Model of an ion on a combination sideband and a blue sideband: bounds on ⟨a†a⟩

A doublet (σz = ±1, σ₊ = σ₋† = |↑⟩⟨↓|) couples to untruncated oscillators a and b. In units of a's quantum,
H = a†a + b†b + 0.25σz + 0.6(abσ₊ + a†b†σ₋) + 0.4(a†σ₊ + aσ₋).
Enclose ⟨a†a⟩ in the lowest of the states that H connects to |0,0,↑⟩ (no quanta in a, none in b).

Bounds are rounded outwards (lower ones down, upper ones up), and pivots are rounded down. Widths come from the printed numbers.

aσ₋ annihilates |0,0,↑⟩, and a†b†σ₋ and a†σ₊ alternately generate |0,0,↑⟩, |1,1,↓⟩, |2,1,↑⟩, |3,2,↓⟩, |4,2,↑⟩, …. In this chain d(n) = ⟨n|H|n⟩ and β(n) = ⟨n−1|H|n⟩², counting sites from 0.
|2j,j,↑⟩: d(2j) = 2j + j + 0.25 = 3j + 0.25, β(2j) = 0.16(2j).
|2j+1,j+1,↓⟩: d(2j+1) = (2j+1) + (j+1) − 0.25 = 3j + 1.75, β(2j+1) = 0.36(2j+1)(j+1).
Thus d = 0.25, 1.75, 3.25, 4.75, 6.25, 7.75, 9.25, 10.75, … and β = 0, 0.36, 0.32, 2.16, 0.64, 5.4, 0.96, 10.08, ….

The lowest state is a trial state for H + εa†a, whose lowest level therefore obeys E(ε) ≤ E(0) + ε⟨a†a⟩. So E(0) is needed from above, and E(±ε) from below. The state ψ = (200, −75, 15, −5) has Σψ² = 45875 and Σdψ² = 10000 + 9843.75 + 731.25 + 118.75 = 20693.75, and the links subtract 2(15000√0.36 + 1125√0.32 + 75√2.16) ≥ 19493.2, so ⟨H⟩ ≤ (20693.75 − 19493.2)/45875 ≤ 0.0262. Its own value of a†a, (5625 + 450 + 75)/45875 ≈ 0.134, is no bound.

For ε = 0.05, d(2j) = 3.1j + 0.25 and d(2j+1) = 3.1j + 1.8. For any weight q > 0, a link can lower the energy by at most qψ(n)² + (β/q)ψ(n−1)², by a completed square. So H ≥ diag R, with R(n) = d(n) − q(n) − β(n+1)/q(n+1) and q(0) = 0. The weights q(2j) = 1.25(2j) and q(2j+1) = 1.25(2j+1) give
R(2j) = 3.1j + 0.25 − 1.25(2j) − 0.288(j+1) = 0.312j − 0.038,
R(2j+1) = 3.1j + 1.8 − 1.25(2j+1) − 0.128 = 0.6j + 0.422.
Beyond site 3, R(n) ≥ R(4) = 0.586 ≥ x = 0.0324, so there the pivots of H − x, eliminated inwards by p(n) = d(n) − x − β(n+1)/p(n+1), are at least q(n). From q(4) = 5, rounding down:
p(3): 4.8676 − 0.64/5 → 4.7396
p(2): 3.3176 − 2.16/4.7396 → 2.8618
p(1): 1.7676 − 0.32/2.8618 → 1.6557
p(0): 0.2176 − 0.36/1.6557 → 0.0001
All are positive, so E(0.05) ≥ 0.0324.

For ε = −0.05, d(2j) = 2.9j + 0.25 and d(2j+1) = 2.9j + 1.7. The same q gives R(2j) = 0.112j − 0.038 and R(2j+1) = 0.4j + 0.322. Beyond site 3, R(n) ≥ R(4) = 0.186 ≥ x = 0.0191, and from q(4) = 5:
p(3): 4.5809 − 0.64/5 → 4.4529
p(2): 3.1309 − 2.16/4.4529 → 2.6458
p(1): 1.6809 − 0.32/2.6458 → 1.5599
p(0): 0.2309 − 0.36/1.5599 → 0.0001
So E(−0.05) ≥ 0.0191.

Hence ⟨a†a⟩ ≥ (0.0324 − 0.0262)/0.05 = 0.124 and ⟨a†a⟩ ≤ (0.0262 − 0.0191)/0.05 = 0.142. With more digits in the energies, and ⟨a†a⟩ ≈ 0.133 as the scale:
last site kept | ε | lower | upper | width/⟨a†a⟩
1 | ±0.1 | −0.04 | 0.66 | 5.3
1 | ±0.01 | −1.37 | 1.62 | 22
1 | ±0.001 | −14.8 | 15.1 | 225
3 | ±0.1 | 0.12 | 0.41 | 2.2
3 | ±0.01 | 0.126 | 0.141 | 0.11
3 | ±0.001 | 0.06 | 0.20 | 1.1
7 | ±0.1 | 0.125 | 0.161 | 0.27
7 | ±0.01 | 0.1326 | 0.1343 | 0.013
7 | ±0.001 | 0.13333 | 0.13350 | 0.0013

The curvature −E″(0) ≈ 0.16 adds about 0.16|ε| to the width at small ε, while errors in the energies are divided by |ε|. From the row with last site 7 and ε = ±0.001, 0.13333 ≤ ⟨a†a⟩ ≤ 0.13350.